Random springs in a harmonic square-kagome lattice: the zero-point energy

Atoms of mass 1 on the infinite square-kagome lattice (a square array of squares of A sites, whose facing sides form triangles with a shared tip B) have one displacement x each. An A site (2/3 of all) has 2 square bonds and 2 tip bonds, and a B site has 4 tip bonds. A bond costs ½K(x_i − x_j)², with K = 1 (square) and 3 (tip). Independently, with probability 1/5, each square bond has its stiffness multiplied by 4.
Bound the quantum ground-state energy per atom, e, with ħ = 1.

Bounds and ranges, including those in percent, are rounded outwards (lower ends down, upper ends up). Gaps and other percentages come from the printed bounds.

Let ξ = 1 or 4 be the factor on a square bond's stiffness, so that ξ_k = ⟨ξᵏ⟩ = 1.6, 4, 13.6, 52. With D the force-constant matrix in mass-weighted coordinates, e = ½ tr √D per atom. This is 1.44382 to 1.44388 if every ξ = 1, and 1.73546 to 1.73552 if every ξ = 4. It is jointly concave in the ξ's and, as a trace norm, jointly convex in their square roots. By Jensen's inequality, the uniform crystal with ξ = 1.6 gives e ≤ 1.5116, and that with ξ = 1.44 = ⟨√ξ⟩² gives e ≥ 1.4941. Raising one ξ lowers D^(−1/2), and with it the slope of e in any other, so e is also concave in the probability. Two pure domains thus give e ≥ 4/5 × 1.44382 + 1/5 × 1.73546 ≥ 1.5021.

At most μ₀ = 1 mode per atom can have ω > 0. The moments μ_k = tr Dᵏ per atom are sums over closed walks on the springs. Staying on one has the weight K(1/m_i + 1/m_j), and stepping to another at the same atom ±K/m. Using one square bond j times brings a factor ξ_j:
μ₁ = 8 + (4/3)ξ₁ = 152/15
μ₂ = 96 + 16ξ₁ + (8/3)ξ₂ + (4/3)ξ₁² = 135.68
μ₃ = 1368 + 180ξ₁ + 48ξ₂ + 24ξ₁² + (16/3)ξ₃ + 8ξ₁ξ₂ = 152488/75
μ₄ = 20952 + 2304ξ₁ + 672ξ₂ + 288ξ₁² + 128ξ₃ + 192ξ₁ξ₂ + (32/3)ξ₄ + (64/3)ξ₁ξ₃ + 12ξ₂² + (8/3)ξ₁²ξ₂ + (4/3)ξ₁⁴ = 32280.2048

Now 2e sums ω over the modes, and μ_k sums ω²ᵏ. By Hölder's inequality, e ≤ ½√(μ₀μ₁) ≤ 1.5917 and e ≥ ½√(μ₁³/μ₂) ≥ 1.3846. Polynomials that are nonnegative for ω ≥ 0 and have no odd power beyond ω, summed over the modes, do better:
(ω − 2)²(ω − 4)²(ω² + 12ω + 44) = ω⁶ − 48ω⁴ + 1200ω² − 3456ω + 2816 ≥ 0, so 6912e ≤ 2816μ₀ + 1200μ₁ − 48μ₂ + μ₃, or e ≤ 1.5186.
ω(ω − 3)²(ω − 4)²(61ω³ + 854ω² + 4309ω + 8232) = 61ω⁸ − 3194ω⁶ + 64621ω⁴ − 762480ω² + 1185408ω ≥ 0, so 2370816e ≥ 762480μ₁ − 64621μ₂ + 3194μ₃ − 61μ₄, or e ≥ 1.4693.

Such polynomials with n double roots need the moments up to μ_2n, and the best roots are Gauss nodes. The moments are exact, from an expansion in the fluctuations of ξ with the listed number of terms.
n | μ_2n/μ_(2n−1) | terms | e ≥ | e ≤ | gap/upper bound | seconds from n − 1 to n
2 | 15.9 | 56 | 1.4740 | 1.5185 | 2.9% | 0.002
3 | 16.8 | 162 | 1.4910 | 1.5092 | 1.2% | 0.002
4 | 17.3 | 442 | 1.4979 | 1.5067 | 0.58% | 0.003
5 | 17.6 | 1080 | 1.5005 | 1.5057 | 0.35% | 0.005
6 | 17.9 | 2779 | 1.5020 | 1.5052 | 0.21% | 0.01
8 | 18.4 | 16762 | 1.50322 | 1.50474 | 0.10% | 0.05
10 | 18.8 | 94898 | 1.50378 | 1.50458 | 0.053% | 0.4
12 | 19.2 | 539321 | 1.50401 | 1.50450 | 0.033% | 3
14 | 19.6 | 2984785 | 1.50415 | 1.50446 | 0.021% | 20
In all, 1.50415 ≤ e ≤ 1.50446.

The random mixture lies 0.12% to 0.16% above two pure domains. At other probabilities, with n = 13:
probability | μ₁ | μ₂ | e ≥ | e ≤ | excess over domains
0.1 | 146/15 | 125.72 | 1.47395 | 1.47434 | 0.06% to 0.10%
0.25 | 31/3 | 140.75 | 1.51907 | 1.51945 | 0.15% to 0.18%
0.5 | 34/3 | 167 | 1.59297 | 1.59334 | 0.20% to 0.24%
0.75 | 37/3 | 194.75 | 1.66509 | 1.66544 | 0.14% to 0.18%
0.9 | 194/15 | 212.12 | 1.70744 | 1.70777 | 0.06% to 0.09%